# Turning a rounded numerical certificate into a proof: one Al–H σ bond and one empty orbital of alane with the three bonds at Al each 8° out of plane

Alane (AlH₃, SMILES [AlH3]), with the three bonds at Al each 8° out of plane. Bond lengths in Å: Al–H4 1.55. We keep 2 electrons in 3 localized RHF/cc-pVDZ orbitals, and freeze the other 14. Filled in the mean field: 1 = σ(Al–H4). Empty: 2 = p(Al), 3 = σ*(Al–H4).

H = Σ h_pq E_pq + ½ Σ (pq|rs) (E_pq E_rs − δ_qr E_ps), where E_pq = a†_p↑ a_q↑ + a†_p↓ a_q↓. It is defined by these rounded integrals, in units of 10 millihartree, with h_pq = h_qp and (pq|rs) = (qp|rs) = (rs|pq). Any others are zero.
h11 = −104, h22 = −48, h33 = −41, h13 = 11, h23 = −3
(11|11) = 56, (11|22) = 28, (11|33) = 45, (22|22) = 31, (22|33) = 28, (33|33) = 41
(12|12) = 2, (13|13) = 10, (23|23) = 2
(11|13) = −11, (22|13) = 2, (33|13) = −8
(12|23) = 2

Proved bounds are rounded outwards, and the gaps between them come from the printed numbers. Means, estimates and other approximate numbers below are rounded one at a time, so a list of them can miss its exact total in the last digit, and one that shows as zero may just be small.

Let E be the lowest energy of 2 electrons with total spin 0. A numerical solver can find a sum of squares that nearly equals H − L, but its output is inexact, so it proves nothing as it stands. The aim is to repair it while giving up as little of L as possible. We keep very few digits here, so that the cost of each step shows.

## A trial state

H is small enough to diagonalize numerically, so we use the ground state and its energy to choose a short trial state, allowing up to nine configurations and 30 determinants in all. For an upper bound, mix these configurations, where |200⟩ means a†_1↑ a†_1↓ acting on the vacuum, and so on:
φ1 = |200⟩
φ2 = |002⟩
φ3 = |020⟩
The determinant |200⟩ has the energy −2·104 + 56 = −152. By the Slater–Condon rules, the lower triangle of ⟨φi|H + 152|φj⟩ is
φ1: 0
φ2: 10, 111
φ3: 2, 2, 87
Take ψ = 50 φ1 − 4 φ2 − φ3. Then ⟨ψ|H + 152|ψ⟩ = −2321 and ⟨ψ|ψ⟩ = 2517, so E ≤ −152 − 2321/2517 ≤ −152.92.

## The solver's answer

Let e_pqrs = E_pq E_rs − δ_qr E_ps, n_p = E_pp and T_pq = E_pq + E_qp, with numbers in place of subscripts, as in e1123, let N count the electrons, and let S² be the square of their total spin. P_pp = a_p↓ a_p↑ and P_pq = a_q↓ a_p↑ + a_p↓ a_q↑ remove singlet pairs. R_pq = (√2 a_q↑ a_p↑, a_q↓ a_p↑ + a_q↑ a_p↓, √2 a_q↓ a_p↓) removes a triplet pair. S_pq = ½ a_p† σ a_q, with σ the Pauli matrices, is a spin vector. Products of vectors are summed over their components. We give the solver a small penalty, refined over three runs, that favours using fewer operators. The solver says that H − L ≈ Σ G_XY X†Y + Z, with L = −152.94, where
Z = (N − 2)(−76.5 + 29.7 n1 + 12.4 n2 + 19.4 n3 + 0.1 T12 − 7.3 T13 + 0.1 T23) + 1.4 S²
vanishes on the states in question. G should be positive semidefinite, which would make the first part a sum of squares. It has these blocks, shown by their lower triangles.

Block 1:
P11: 0.1
P22: 0.7, 8
P33: 0.5, 5.9, 4.3
P12: 0, −0.1, −0.1, 0
P13: 0, −0.2, −0.1, 0, 0

Block 2:
R12: 0.1
R13: −0.9, 11.9
R23: 0, −0.1, 0

Block 3:
n1: 0
E12: 0, 10
E13: −0.2, −1.5, 30.8
E21: 0, 0.2, 0.1, 0
n2: 0, −0.2, 2.4, 0, 0.2
E23: 0, 0.4, 0, 0, 0, 0.2
E31: 0, −0.1, 2.7, 0, 0.2, 0, 0.2
E32: 0, −1.8, −0.1, 0, 0.1, −1, 0, 4.7
n3: 0, 0.1, 0.1, 0, 0, 0, 0, −0.2, 0

Block 4:
S11: 0.9
S12: 0.1, 27.1
S13: 5.1, −1.6, 30.1
S21: 0, −0.6, −0.1, 0
S22: −0.2, −0.2, −1.3, 0, 0.1
S23: 0, −2.6, 0, 0.1, 0, 0.3
S31: −0.5, 0.1, −2.7, 0, 0.1, 0, 0.2
S32: −0.2, −12.8, −0.3, 0.3, 0.1, 1.2, 0.1, 6
S33: 0.2, 0.1, 1, 0, 0, 0, −0.1, −0.1, 0

## What is wrong with it

First, the identity isn't exact. To find the error ε = H − L − Z − Σ G X†Y, put everything in normal order, using
P_pr†P_qs = e_pqrs + e_psrq, halved for each P with two equal indices
R_pr†R_qs = e_pqrs − e_psrq
E_qp†E_rs = e_pqrs + δ_qr E_ps
S_qp†S_rs = ¾ δ_qr E_ps − ¼ e_pqrs − ½ e_psrq
An operator and its adjoint have the same mean in a real state, so we count them together. For example, here are a few coefficients in H, less those in Z and in each block that has them:
e1111: 28 − 28.65 − 0.05 + 0.675 = −0.025
e1113: −22 + 14.6 + 0.4 + 6.9 = −0.1
e1232: 4 + 0.4 − 0.8 − 3.45 = 0.15
e1331: 10 + 1.4 + 11.9 − 31 + 7.775 = 0.075
e1333: −16 + 14.6 + 0.2 − 0.2 + 1.35 = −0.05
Altogether,
ε = −0.06 + 0.125 E11 − 0.1 E12 + 0.15 E13 + 0.05 E22 + 0.15 E23 + 0.05 E33 − 0.025 e1111 − 0.05 e1112 − 0.1 e1113 − 0.05 e1122 − 0.1 e1123 − 0.05 e1133 + 0.075 e1221 + 0.1 e1222 + 0.05 e1223 + 0.2 e1231 + 0.15 e1232 − 0.05 e1233 + 0.05 e1313 + 0.1 e1322 − 0.05 e1323 + 0.075 e1331 − 0.05 e1332 − 0.05 e1333 + 0.025 e2222 − 0.25 e2223 + 0.05 e2233 − 0.1 e2323 + 0.075 e2332 + 0.05 e2333

Second, an optimal G has eigenvalues at zero, and rounding pushes some of them below it. The blocks' lowest eigenvalues, rounded down and checked exactly, are −0.066, −0.003, −0.056 and −0.129.

## The crudest repair

The mean of each E is at most 2 in size, and that of each e at most 4. Adding up the sizes of the coefficients gives ε ≥ −0.06 − 2·0.625 − 4·1.925 = −9.01. A block whose lowest eigenvalue is −η is at least −η Σ X†X, and each X†X is at most its largest eigenvalue:
block 1: Σ X†X ≤ 1 + 1 + 1 + 2 + 2 = 7
block 2: Σ X†X ≤ 6 + 6 + 6 = 18
block 3: Σ X†X ≤ 4 + 2 + 2 + 2 + 4 + 2 + 2 + 2 + 4 = 24
block 4: Σ X†X ≤ 0.75 + 1.5 + 1.5 + 1.5 + 0.75 + 1.5 + 1.5 + 1.5 + 0.75 = 11.25
So E ≥ −152.94 − 9.01 − 7·0.066 − 18·0.003 − 24·0.056 − 11.25·0.129 = −165.26125.

## Using the number of pairs

That allows every term of ε to be as bad as the limits of 2 and 4 permit, all at once, although its mean in ψ is only about 0.13. A better way is to treat ε like a Hamiltonian. For a fixed number of particles it is a constant plus a sum over pairs, with its one-particle part shared among each particle's partners. So it is at least that constant, plus the number of singlet pairs times the lowest singlet eigenvalue of that two-particle matrix, and the same for triplets. Here the electrons form 1 singlet and 0 triplet pairs, and the 4 holes 3 and 3. With the eigenvalues rounded down,
by electrons, ε ≥ −0.06 − 0.153 = −0.213
by holes, ε ≥ −0.26 − 3·0.067 − 3·0.085 = −0.716

The same method applies to the sum of the terms −η Σ X†X, whose mean in ψ is about −0.90. By electrons, it is at least −0.967. By holes, it is at least −1.188 − 3·0.085 + 3·0.114 = −1.101. So E ≥ −152.94 − 0.213 − 0.967 = −154.12.

## Letting the pair blocks absorb the errors

An error only matters in the directions where G is nearly zero. Elsewhere G can absorb it for nothing. The blocks of P and R are themselves a two-particle matrix for electrons, and those of their adjoints are one for holes. So add ε, and the terms −η Σ X†X of all the other blocks, to one of these before taking its lowest eigenvalues.
With blocks 1 and 2, by electrons, the sum is at least −0.06 − 0.965 = −1.025.
So E ≥ −152.94 − 1.025 = −153.965.

## Raising only the cheap diagonal entries

Adding η to every diagonal entry of a block costs η times the mean of Σ X†X. It may be cheaper to raise only the entries that its negative directions need, and among those to prefer an X†X with a small mean in ψ.
In block 3 the means are about 3.97, 0.00, 0.01, 1.99, 0.00, 0.01, 1.99, 0.00 and 0.03. Adding 0.02 for n1, 0.02 for E21, 0.14 for n2, 0.05 for E23, 0.08 for E31 and 0.07 for n3 makes it positive.
In block 4 the means are about 0.00, 0.00, 0.01, 1.49, 0.00, 0.01, 1.49, 0.00 and 0.00. Adding 0.1 for S11, 0.04 for S21, 0.02 for S22, 0.11 for S23, 0.09 for S31, 0.35 for S32 and 0.1 for S33 makes it positive.
With these in place of the terms in η, the sum by electrons is at least −0.06 − 0.752 = −0.812. So E ≥ −152.94 − 0.812 = −153.752.

## Writing out the squares instead

Another way to make a block positive is to write it as explicit squares. Complete the square on its largest diagonal entry, round the coefficients, and repeat until only rounding errors are left. Squares are positive however they are rounded, and what is left of the block joins ε.
block 3: 30.8|E13 − 0.01 n1 − 0.05 E12 + 0.08 n2 + 0.09 E31|² + 9.92|E12 + 0.02 E21 − 0.01 n2 + 0.04 E23 − 0.18 E32 + 0.01 n3|² + 4.38|E32 + 0.01 E21 + 0.02 n2 − 0.21 E23 − 0.04 n3|²
block 4: 30.1|S13 + 0.17 S11 − 0.05 S12 − 0.04 S22 − 0.09 S31 − 0.01 S32 + 0.03 S33|² + 27|S12 + 0.01 S11 − 0.02 S21 − 0.01 S22 − 0.1 S23 − 0.47 S32 + 0.01 S33|²
With no terms in η, the sum by electrons is then at least −0.06 − 0.775 = −0.835. So E ≥ −152.94 − 0.835 = −153.775.

## What each repair costs

| repair | loss from L, in millihartree |
| --- | --- |
| adding up the sizes | 123 |
| counting pairs | 11.8 |
| absorbing the errors | 10.2 |
| raising only the cheap entries | 8.12 |
| writing out the squares | 8.35 |

## Result

So, rounding outwards, −153.76 ≤ E ≤ −152.92 is proved for this Hamiltonian. The window is 0.84 wide (about 8.4 millihartree). Diagonalizing in floating point gives E ≈ −152.94, which isn't part of the proof.

# The same method for one Al–H σ bond and one empty orbital of alane with the three bonds at Al each 24° out of plane

Alane (AlH₃, SMILES [AlH3]), with the three bonds at Al each 24° out of plane. Bond lengths in Å: Al–H4 1.55. We keep 2 electrons in 3 localized RHF/cc-pVDZ orbitals, and freeze the other 14. Filled in the mean field: 1 = σ(Al–H4). Empty: 2 = p(Al), 3 = σ*(Al–H4).

H = Σ h_pq E_pq + ½ Σ (pq|rs) (E_pq E_rs − δ_qr E_ps), where E_pq = a†_p↑ a_q↑ + a†_p↓ a_q↓. It is defined by these rounded integrals, in units of 10 millihartree, with h_pq = h_qp and (pq|rs) = (qp|rs) = (rs|pq). Any others are zero.
h11 = −102, h22 = −48, h33 = −41, h12 = 1, h13 = 11, h23 = −9
(11|11) = 55, (11|22) = 27, (11|33) = 45, (22|22) = 32, (22|33) = 28, (33|33) = 41
(12|12) = 2, (13|13) = 11, (23|23) = 2
(11|12) = −1, (11|13) = −11, (11|23) = 1, (22|12) = 1, (22|13) = 2, (22|23) = 1, (33|13) = −8, (33|23) = 1
(12|13) = 1, (12|23) = 2, (13|23) = 1

Let E be the lowest energy of 2 electrons with total spin 0.

## A trial state

H is small enough to diagonalize numerically, so we use the ground state and its energy to choose a short trial state, allowing up to nine configurations and 30 determinants in all. For an upper bound, mix these configurations, where |0↑↓⟩ means a†_2↑ a†_3↓ acting on the vacuum, and so on:
φ1 = |200⟩
φ2 = |002⟩
φ3 = |0↑↓⟩ − |0↓↑⟩
φ4 = |020⟩
The determinant |200⟩ has the energy −2·102 + 55 = −149. By the Slater–Condon rules, the lower triangle of ⟨φi|H + 149|φj⟩ is
φ1: 0
φ2: 11, 108
φ3: 2, −16, 180
φ4: 2, 2, −16, 85
Take ψ = 50 φ1 − 5 φ2 − φ3 − φ4. Then ⟨ψ|H + 149|ψ⟩ = −3107 and ⟨ψ|ψ⟩ = 2528, so E ≤ −149 − 3107/2528 ≤ −150.22.

## The solver's answer

The solver says that H − L ≈ Σ G_XY X†Y + Z, with L = −150.26, where
Z = (N − 2)(−75.1 + 28.2 n1 + 13.5 n2 + 17.3 n3 + 0.7 T12 − 6.7 T13 + 1.7 T23) − 0.6 S²
vanishes on the states in question. G should be positive semidefinite, which would make the first part a sum of squares. It has these blocks, shown by their lower triangles.

Block 1:
P11: 0.1
P22: 0.6, 4.3
P33: 0.7, 4.7, 5.2
P12: −0.1, −0.5, −0.5, 0.1
P13: 0, −0.2, −0.3, 0, 0

Block 2:
R12: 0.7
R13: −3, 13.3
R23: 0.2, −0.8, 0.1

Block 3:
n1: 0
E12: −0.2, 9.5
E13: −0.2, −3.8, 30.7
E21: 0, 0.2, 0.7, 0
n2: 0, −0.6, 1.7, 0, 0.1
E23: 0, 0.5, 0.3, 0, 0, 0.1
E31: 0, −0.1, 3.1, 0.1, 0.2, 0.1, 0.3
E32: 0, −2.2, 0.5, −0.1, 0.3, −0.5, −0.1, 2.8
n3: 0, 0.6, 0, 0, −0.1, 0.1, 0, −0.7, 0.2

Block 4:
S11: 1.6
S12: 2.1, 32
S13: 6.1, −3.8, 27.6
S21: −0.2, −0.7, −0.5, 0
S22: −0.5, −1.9, −1.5, 0.1, 0.2
S23: −0.1, −2.7, 0.7, 0, 0.1, 0.2
S31: −0.6, −0.1, −2.7, 0.1, 0.2, 0, 0.3
S32: −1.6, −13.4, −1.3, 0.3, 1, 1.1, 0.4, 6
S33: 0.3, −0.4, 1.6, 0, −0.1, 0.1, −0.2, 0, 0.1

## What is wrong with it

First, the identity isn't exact.
For example, here are a few coefficients in H, less those in Z and in each block that has them:
e1112: −2 − 1.4 + 0.2 + 0.4 + 2.85 = 0.05
e1222: 2 − 1.4 + 1 + 1.2 − 2.7 = 0.1
e1322: 4 + 13.4 + 0.4 − 3.8 − 14.05 = −0.05
e2222: 16 − 13.95 − 2.15 − 0.1 + 0.15 = −0.05
e3333: 20.5 − 17.75 − 2.6 − 0.2 + 0.075 = 0.025
Altogether,
ε = 0.06 + 0.025 E11 + 0.1 E12 + 0.15 E13 − 0.05 E23 − 0.075 E33 + 0.05 e1112 + 0.05 e1113 − 0.05 e1122 + 0.05 e1123 − 0.05 e1212 − 0.1 e1213 + 0.1 e1222 − 0.15 e1231 − 0.1 e1233 + 0.05 e1313 − 0.05 e1322 − 0.15 e1323 − 0.025 e1331 + 0.15 e1332 + 0.1 e1333 − 0.05 e2222 − 0.35 e2223 + 0.05 e2233 − 0.05 e2323 + 0.05 e2332 − 0.05 e2333 + 0.025 e3333

Second, an optimal G has eigenvalues at zero, and rounding pushes some of them below it. The blocks' lowest eigenvalues, rounded down and checked exactly, are −0.075, 0.012, −0.092 and −0.149.

## The crudest repair

Adding up the sizes of the coefficients gives ε ≥ 0.06 − 2·0.4 − 4·1.85 = −8.14. A block whose lowest eigenvalue is −η is at least −η Σ X†X, and each X†X is at most its largest eigenvalue:
block 1: Σ X†X ≤ 1 + 1 + 1 + 2 + 2 = 7
block 3: Σ X†X ≤ 4 + 2 + 2 + 2 + 4 + 2 + 2 + 2 + 4 = 24
block 4: Σ X†X ≤ 0.75 + 1.5 + 1.5 + 1.5 + 0.75 + 1.5 + 1.5 + 1.5 + 0.75 = 11.25
So E ≥ −150.26 − 8.14 − 7·0.075 − 24·0.092 − 11.25·0.149 = −162.80925.

## Using the number of pairs

That allows every term of ε to be as bad as the limits of 2 and 4 permit, all at once, although its mean in ψ is only about 0.10. A better way is to treat ε like a Hamiltonian. Here the electrons form 1 singlet and 0 triplet pairs, and the 4 holes 3 and 3. With the eigenvalues rounded down,
by electrons, ε ≥ 0.06 − 0.462 = −0.402
by holes, ε ≥ −0.14 − 3·0.2 − 3·0.179 = −1.277

The same method applies to the sum of the terms −η Σ X†X, whose mean in ψ is about −1.26. By electrons, it is at least −1.333. By holes, it is at least −1.629 − 3·0.148 + 3·0.196 = −1.485. So E ≥ −150.26 − 0.402 − 1.333 = −151.995.

## Letting the pair blocks absorb the errors

The blocks of P and R are themselves a two-particle matrix for electrons, and those of their adjoints are one for holes. So add ε, and the terms −η Σ X†X of all the other blocks, to one of these before taking its lowest eigenvalues.
With blocks 1 and 2, by electrons, the sum is at least 0.06 − 1.514 = −1.454.
So E ≥ −150.26 − 1.454 = −151.714.

## Raising only the cheap diagonal entries

In block 3 the means are about 3.96, 0.00, 0.02, 1.98, 0.00, 0.02, 1.98, 0.00 and 0.04. Adding 0.03 for n1, 0.06 for E21, 0.21 for n2, 0.18 for E23, 0.09 for E31 and 0.12 for n3 makes it positive.
In block 4 the means are about 0.00, 0.00, 0.02, 1.48, 0.00, 0.01, 1.48, 0.00 and 0.00. Adding 0.27 for S11, 0.12 for S21, 0.06 for S22, 0.3 for S23, 0.07 for S31, 0.39 for S32 and 0.26 for S33 makes it positive.
With these in place of the terms in η, the sum by electrons is at least 0.06 − 1.498 = −1.438. So E ≥ −150.26 − 1.438 = −151.698.

## Writing out the squares instead

block 3: 30.7|E13 − 0.01 n1 − 0.12 E12 + 0.02 E21 + 0.06 n2 + 0.01 E23 + 0.1 E31 + 0.02 E32|² + 9.06|E12 − 0.03 n1 + 0.03 E21 − 0.04 n2 + 0.06 E23 + 0.03 E31 − 0.23 E32 + 0.07 n3|² + 2.31|E32 − 0.02 n1 − 0.02 E21 + 0.08 n2 − 0.17 E23 − 0.04 E31 − 0.24 n3|²
block 4: 32|S12 + 0.07 S11 − 0.12 S13 − 0.02 S21 − 0.06 S22 − 0.08 S23 − 0.42 S32 − 0.01 S33|² + 27.1|S13 + 0.23 S11 − 0.02 S21 − 0.06 S22 + 0.01 S23 − 0.1 S31 − 0.11 S32 + 0.06 S33|²
With no terms in η, the sum by electrons is then at least 0.06 − 0.784 = −0.724. So E ≥ −150.26 − 0.724 = −150.984.

## What each repair costs

| repair | loss from L, in millihartree |
| --- | --- |
| adding up the sizes | 125 |
| counting pairs | 17.4 |
| absorbing the errors | 14.5 |
| raising only the cheap entries | 14.4 |
| writing out the squares | 7.24 |

## Result

So, rounding outwards, −150.99 ≤ E ≤ −150.22 is proved for this Hamiltonian. The window is 0.77 wide (about 7.7 millihartree). Diagonalizing in floating point gives E ≈ −150.26, which isn't part of the proof.

# The same method for one Al–H σ bond and one empty orbital of alane with the three bonds at Al each 40° out of plane

Alane (AlH₃, SMILES [AlH3]), with the three bonds at Al each 40° out of plane. Bond lengths in Å: Al–H4 1.55. We keep 2 electrons in 3 localized RHF/cc-pVDZ orbitals, and freeze the other 14. Filled in the mean field: 1 = σ(Al–H4). Empty: 2 = sp(Al), 3 = σ*(Al–H4).

H = Σ h_pq E_pq + ½ Σ (pq|rs) (E_pq E_rs − δ_qr E_ps), where E_pq = a†_p↑ a_q↑ + a†_p↓ a_q↓. It is defined by these rounded integrals, in units of 10 millihartree, with h_pq = h_qp and (pq|rs) = (qp|rs) = (rs|pq). Any others are zero.
h11 = −97, h22 = −47, h33 = −40, h12 = 2, h13 = 10, h23 = −15
(11|11) = 53, (11|22) = 26, (11|33) = 46, (22|22) = 34, (22|33) = 27, (33|33) = 43
(12|12) = 2, (13|13) = 12, (23|23) = 2
(11|12) = −2, (11|13) = −10, (11|23) = 1, (22|12) = 1, (22|13) = 3, (22|23) = 1, (33|12) = −1, (33|13) = −8, (33|23) = 1
(12|13) = 2, (12|23) = 1, (13|23) = 1

Let E be the lowest energy of 2 electrons with total spin 0.

## A trial state

H is small enough to diagonalize numerically, so we use the ground state and its energy to choose a short trial state, allowing up to nine configurations and 30 determinants in all. For an upper bound, mix these configurations, where |0↑↓⟩ means a†_2↑ a†_3↓ acting on the vacuum, and so on:
φ1 = |200⟩
φ2 = |002⟩
φ3 = |0↑↓⟩ − |0↓↑⟩
φ4 = |020⟩
φ5 = |↑↓0⟩ − |↓↑0⟩
The determinant |200⟩ has the energy −2·97 + 53 = −141. By the Slater–Condon rules, the lower triangle of ⟨φi|H + 141|φj⟩ is
φ1: 0
φ2: 12, 104
φ3: 4, −28, 166
φ4: 2, 2, −28, 81
φ5: 0, 2, 28, 6, 50
Take ψ = 100 φ1 − 13 φ2 − 6 φ3 − 4 φ4 + 4 φ5. Then ⟨ψ|H + 141|ψ⟩ = −19200 and ⟨ψ|ψ⟩ = 10289, so E ≤ −141 − 19200/10289 ≤ −142.86.

## The solver's answer

The solver says that H − L ≈ Σ G_XY X†Y + Z, with L = −142.9, where
Z = (N − 2)(−71.4 + 26.2 n1 + 9.7 n2 + 18.6 n3 − 0.2 T12 − 5.2 T13 + 1.7 T23) − 2.8 S²
vanishes on the states in question. G should be positive semidefinite, which would make the first part a sum of squares. It has these blocks, shown by their lower triangles.

Block 1:
P11: 0.1
P22: 1.1, 10.3
P33: 0.4, 4, 1.5
P12: 0, −0.5, −0.2, 0
P13: −0.2, −1.6, −0.6, 0.1, 0.2
P23: 0, −0.1, 0, 0, 0, 0

Block 2:
R12: 3.5
R13: −5.6, 14.2
R23: 0.2, −0.8, 0.1

Block 3:
n1: 0
E12: −0.4, 9.9
E13: −0.2, −6.5, 30.1
E21: 0, 0.1, 1.4, 0.1
n2: 0, −0.2, 2.6, 0.1, 0.2
E23: 0, 0.2, −0.3, 0, 0, 0
E31: 0, −0.2, 3.3, 0.2, 0.3, 0, 0.4
E32: 0, −1.5, 4.1, 0.2, 0.3, 0, 0.4, 0.6
n3: 0, 0.7, −1.6, −0.1, −0.1, 0, −0.2, −0.2, 0.1

Block 4:
S11: 2.4
S12: 2.2, 29.3
S13: 6.9, −9.4, 28.8
S21: −0.4, −0.5, −1.1, 0.1
S22: −0.1, −2.3, 1, 0, 0.2
S23: 0.1, −3.1, 2, 0, 0.3, 0.4
S31: −1, 0, −3.3, 0.2, 0, −0.1, 0.4
S32: −0.8, −11.4, 4, 0.2, 0.9, 1.2, −0.1, 4.5
S33: 0, −1.1, 0.6, 0, 0.1, 0.1, 0, 0.4, 0

## What is wrong with it

First, the identity isn't exact.
For example, here are a few coefficients in H, less those in Z and in each block that has them:
e1222: 2 + 0.4 + 1 + 0.2 − 3.45 = 0.15
e1231: 4 − 0.2 − 11.2 + 12.6 − 5.3 = −0.1
e1322: 6 + 10.4 + 0.4 − 5.8 − 10.9 = 0.1
e1333: −16 + 10.4 + 1.2 + 3.6 + 0.9 = 0.1
e2332: 2 − 2.8 + 0.1 − 0.6 + 1.325 = 0.025
Altogether,
ε = 0.1 + 0.025 E11 + 0.25 E12 + 0.05 E13 − 0.15 E23 − 0.05 e1111 − 0.1 e1112 + 0.05 e1113 − 0.15 e1122 + 0.05 e1123 − 0.05 e1212 − 0.05 e1213 − 0.05 e1221 + 0.15 e1222 − 0.1 e1223 − 0.1 e1231 + 0.05 e1232 + 0.15 e1233 + 0.05 e1313 + 0.1 e1322 + 0.05 e1323 + 0.05 e1332 + 0.1 e1333 − 0.1 e2233 − 0.2 e2323 + 0.025 e2332 − 0.25 e2333 − 0.05 e3333

Second, an optimal G has eigenvalues at zero, and rounding pushes some of them below it. The blocks' lowest eigenvalues, rounded down and checked exactly, are −0.1, 0.043, −0.109 and −0.112.

## The crudest repair

Adding up the sizes of the coefficients gives ε ≥ 0.1 − 2·0.475 − 4·2.075 = −9.15. A block whose lowest eigenvalue is −η is at least −η Σ X†X, and each X†X is at most its largest eigenvalue:
block 1: Σ X†X ≤ 1 + 1 + 1 + 2 + 2 + 2 = 9
block 3: Σ X†X ≤ 4 + 2 + 2 + 2 + 4 + 2 + 2 + 2 + 4 = 24
block 4: Σ X†X ≤ 0.75 + 1.5 + 1.5 + 1.5 + 0.75 + 1.5 + 1.5 + 1.5 + 0.75 = 11.25
So E ≥ −142.9 − 9.15 − 9·0.1 − 24·0.109 − 11.25·0.112 = −156.826.

## Using the number of pairs

That allows every term of ε to be as bad as the limits of 2 and 4 permit, all at once, although its mean in ψ is only about 0.05. A better way is to treat ε like a Hamiltonian. Here the electrons form 1 singlet and 0 triplet pairs, and the 4 holes 3 and 3. With the eigenvalues rounded down,
by electrons, ε ≥ 0.1 − 0.651 = −0.551
by holes, ε ≥ −1 − 3·0.142 + 3·0.077 = −1.195

The same method applies to the sum of the terms −η Σ X†X, whose mean in ψ is about −1.31. By electrons, it is at least −1.408. By holes, it is at least −2.208 − 3·0.146 + 3·0.378 = −1.512. So E ≥ −142.9 − 0.551 − 1.408 = −144.859.

## Letting the pair blocks absorb the errors

The blocks of P and R are themselves a two-particle matrix for electrons, and those of their adjoints are one for holes. So add ε, and the terms −η Σ X†X of all the other blocks, to one of these before taking its lowest eigenvalues.
With blocks 1 and 2, by electrons, the sum is at least 0.1 − 1.572 = −1.472.
So E ≥ −142.9 − 1.472 = −144.372.

## Raising only the cheap diagonal entries

In block 3 the means are about 3.89, 0.02, 0.04, 1.95, 0.02, 0.05, 1.95, 0.02 and 0.07. Adding 0.09 for n1, 0.04 for E21, 0.35 for n2, 0.07 for E23, 0.06 for E31, 0.13 for E32 and 0.3 for n3 makes it positive.
In block 4 the means are about 0.00, 0.01, 0.03, 1.46, 0.01, 0.02, 1.46, 0.00 and 0.01. Adding 0.22 for S11, 0.04 for S21, 0.12 for S22, 0.07 for S23, 0.12 for S31, 0.19 for S32 and 0.17 for S33 makes it positive.
With these in place of the terms in η, the sum by electrons is at least 0.1 − 1.688 = −1.588. So E ≥ −142.9 − 1.588 = −144.488.

## Writing out the squares instead

block 3: 30.1|E13 − 0.01 n1 − 0.22 E12 + 0.05 E21 + 0.09 n2 − 0.01 E23 + 0.11 E31 + 0.14 E32 − 0.05 n3|² + 8.44|E12 − 0.06 n1 + 0.05 E21 + 0.05 n2 + 0.02 E23 + 0.06 E31 − 0.07 E32 + 0.04 n3|²
block 4: 29.3|S12 + 0.08 S11 − 0.32 S13 − 0.02 S21 − 0.08 S22 − 0.11 S23 − 0.39 S32 − 0.04 S33|² + 25.8|S13 + 0.3 S11 − 0.05 S21 + 0.01 S22 + 0.04 S23 − 0.13 S31 + 0.01 S32 + 0.01 S33|²
With no terms in η, the sum by electrons is then at least 0.1 − 0.558 = −0.458. So E ≥ −142.9 − 0.458 = −143.358.

## What each repair costs

| repair | loss from L, in millihartree |
| --- | --- |
| adding up the sizes | 139 |
| counting pairs | 19.6 |
| absorbing the errors | 14.7 |
| raising only the cheap entries | 15.9 |
| writing out the squares | 4.58 |

## Result

So, rounding outwards, −143.36 ≤ E ≤ −142.86 is proved for this Hamiltonian. The window is 0.50 wide (about 5.0 millihartree). Diagonalizing in floating point gives E ≈ −142.90, which isn't part of the proof.